Sums of squares for the gap of a spin-2 chain with a deformed double valence bond

On an infinite chain with the spin-2 states |2⟩, |1⟩, |0⟩, |−1⟩, |−2⟩, Ω has amplitudes ⋯A(s₁)A(s₂)⋯, where
A(2) = [[0,0,6], [0,0,0], [0,0,0]]
A(1) = [[0,2,0], [0,0,−2], [0,0,0]]
A(0) = [[1,0,0], [0,−2,0], [0,0,1]]
A(−1) = [[0,0,0], [−1,0,0], [0,1,0]]
A(−2) = [[0,0,0], [0,0,0], [1,0,0]]
In H = Σhᵢ, each h projects 2 adjacent sites on the kernel of their density matrix in Ω. Bound the bulk gap Δ.

All bounds are rounded outwards (lower ones down, upper ones up). The percentage after “at least” comes from the printed bounds, and is rounded down.

The entries of A(s₁)A(s₂) give the 2-site states that occur in Ω:
(1,1): 6|2,−2⟩ − 2|1,−1⟩ + |0,0⟩
(1,2): 6|2,−1⟩ − 4|1,0⟩ + 2|0,1⟩
(1,3): 6|2,0⟩ − 4|1,1⟩ + 6|0,2⟩
(2,1): −2|1,−2⟩ + 2|0,−1⟩ − |−1,0⟩
(2,2): −2|1,−1⟩ + 4|0,0⟩ − 2|−1,1⟩
(2,3): −2|1,0⟩ + 4|0,1⟩ − 6|−1,2⟩
(3,1): |0,−2⟩ − |−1,−1⟩ + |−2,0⟩
(3,2): |0,−1⟩ − 2|−1,0⟩ + 2|−2,1⟩
(3,3): |0,0⟩ − 2|−1,1⟩ + 6|−2,2⟩
They span 9 of 25 dimensions. Products of length 2 span all 3×3 matrices and 3 sites have exactly 9 zero-energy states. So on any longer stretch those differ only by their end indices, and Ω is the infinite chain's only one. The range of h, split into the parts P that it does not mix, is the orthogonal complement, spanned by these orthogonal vectors (squared norms in brackets):
P₁: φ₁ = |2,2⟩ (1); φ₂ = |2,1⟩ (1); φ₃ = |1,2⟩ (1); φ₄ = |−1,−2⟩ (1); φ₅ = |−2,−1⟩ (1); φ₆ = |−2,−2⟩ (1)
P₂: φ₇ = |2,0⟩ − |0,2⟩ (2); φ₈ = |2,0⟩ + 3|1,1⟩ + |0,2⟩ (11)
P₃: φ₉ = |2,−1⟩ + |1,0⟩ − |0,1⟩ − |−1,2⟩ (4); φ₁₀ = |2,−1⟩ + 3|1,0⟩ + 3|0,1⟩ + |−1,2⟩ (20)
P₄: φ₁₁ = |2,−2⟩ + 3|1,−1⟩ − 3|−1,1⟩ − |−2,2⟩ (20); φ₁₂ = |2,−2⟩ + 6|1,−1⟩ + 6|0,0⟩ + 6|−1,1⟩ + |−2,2⟩ (110)
P₅: φ₁₃ = 2|1,−2⟩ + 2|0,−1⟩ − |−2,1⟩ (9); φ₁₄ = |1,−2⟩ − 8|0,−1⟩ − 18|−1,0⟩ − 14|−2,1⟩ (585)
P₆: φ₁₅ = |0,−2⟩ + |−1,−1⟩ (2); φ₁₆ = |0,−2⟩ − |−1,−1⟩ − 2|−2,0⟩ (6)

The transfer map E(X) = ΣA(s)XA(s)ᵀ is [[1,4,36], [1,4,4], [1,1,1]] on X₁₁,X₂₂,X₃₃, [[−2,−4], [−1,−2]] on X₁₂,X₂₃ (likewise transposed) and 1 on X₁₃ (likewise transposed). From (x + 4)²x²(x − 1)²(x³ − 6x² − 35x + 96) = 0 its top eigenvalue is λ = 8.747, with left eigenvector L = diag(1, 2.044, 5.703) and right R = diag(1, 0.3584, 0.1754). The next in modulus is −4.96, so the correlation length is 1.76.

Upper bound. Superpose, with phases zˣ = e^(ikx), the states in which site x has B in place of A, where B(2) = 0, B(1) = 0, B(0) = e₁₁ + e₃₃, B(−1) = −e₂₁ + e₃₂, B(−2) = 2e₃₁ in matrix units eᵢⱼ. A term of H feels only the copies with B under it, and each φ with N ≠ 0 contributes (from unrounded λ, L and R, here and below):
φ | N = ⟨φ|BA + zAB⟩ | tr(N†LNR)/‖φ‖²
φ₇ | (−6+6z)e₁₃ | 6.313 − 6.313 cos k
φ₈ | (6+6z)e₁₃ | 1.148 + 1.148 cos k
φ₉ | (−2+6z)e₁₂ + (6−2z)e₂₃ | 7.169 − 4.301 cos k
φ₁₀ | (6+6z)e₁₂ + (−6−6z)e₂₃ | 2.581 + 2.581 cos k
φ₁₁ | 6ze₁₁ + (6−6z)e₂₂ − 6e₃₃ | 6.238 − 2.638 cos k
φ₁₂ | (6+6z)e₁₁ + (−12−12z)e₂₂ + (6+6z)e₃₃ | 3.227 + 3.227 cos k
φ₁₃ | −4ze₂₁ + (−2+2z)e₃₂ | 5.451 − 1.817 cos k
φ₁₄ | (18−2z)e₂₁ + (−28−8z)e₃₂ | 4.109 + 1.314 cos k
φ₁₅ | ze₃₁ | 2.851
φ₁₆ | (−2+z)e₃₁ | 4.752 − 3.802 cos k
The sum 43.84 − 10.60 cos k, over λ²tr(LR) = 209.1, is the energy per site: 0.2604 at k = π. Less their component 0.732 along Ω, copies 0,1,2,3 sites apart overlap by 0.673, −0.370, 0.286, −0.143, and the Fourier sum of all overlaps is the squared norm per site, 2.664. So Δ ≤ 0.0978. The single mode Σₓe^(ikx)(Oₓ − ⟨O⟩)Ω with O = Sᶻ and k = π gives 0.0978. Optimizing B on 1, 2, 3 sites (36, 180, 900 parameters, 7 s) gives Δ ≤ 0.0977, 0.0783, 0.0752 at k = π.

Lower bounds. Let εₘ be the least nonzero level of m consecutive terms with open ends. Terms more than 1 apart commute, so their products are ≥ 0, and ‖h‖ ≤ 1. Squaring the block and adding its translates, as Knabe did, then gives Δ ≥ (mεₘ − 1)/(m − 1), which no length below makes positive. More flexibly, a semidefinite program makes Σᵢⱼhᵢhⱼ/(m − |i − j|) − γΣhᵢ/m + Y⊗1 − 1⊗Y ≥ 0 on the block, where Y acts on the excited states of m − 1 terms, within each class of strings that they connect. Over all translates Y cancels and only distant products are missing, so H² ≥ γH and Δ ≥ γ.
m | largest matrix | εₘ ≥ | unknowns in Y | γ | seconds
2 | 19 | 0.0978 | 21 | fails (≈ −0.72) | 0.06
3 | 85 | 0.0973 | 768 | fails (≈ −0.024) | 0.7
4 | 381 | 0.0921 | – | not run | 0.7

So Δ ≤ 0.0752, and none of these lower bounds is positive. The level ε₄ exceeds Δ by at least 22%. A ring of 6 sites has gap 0.0624 (uncertified).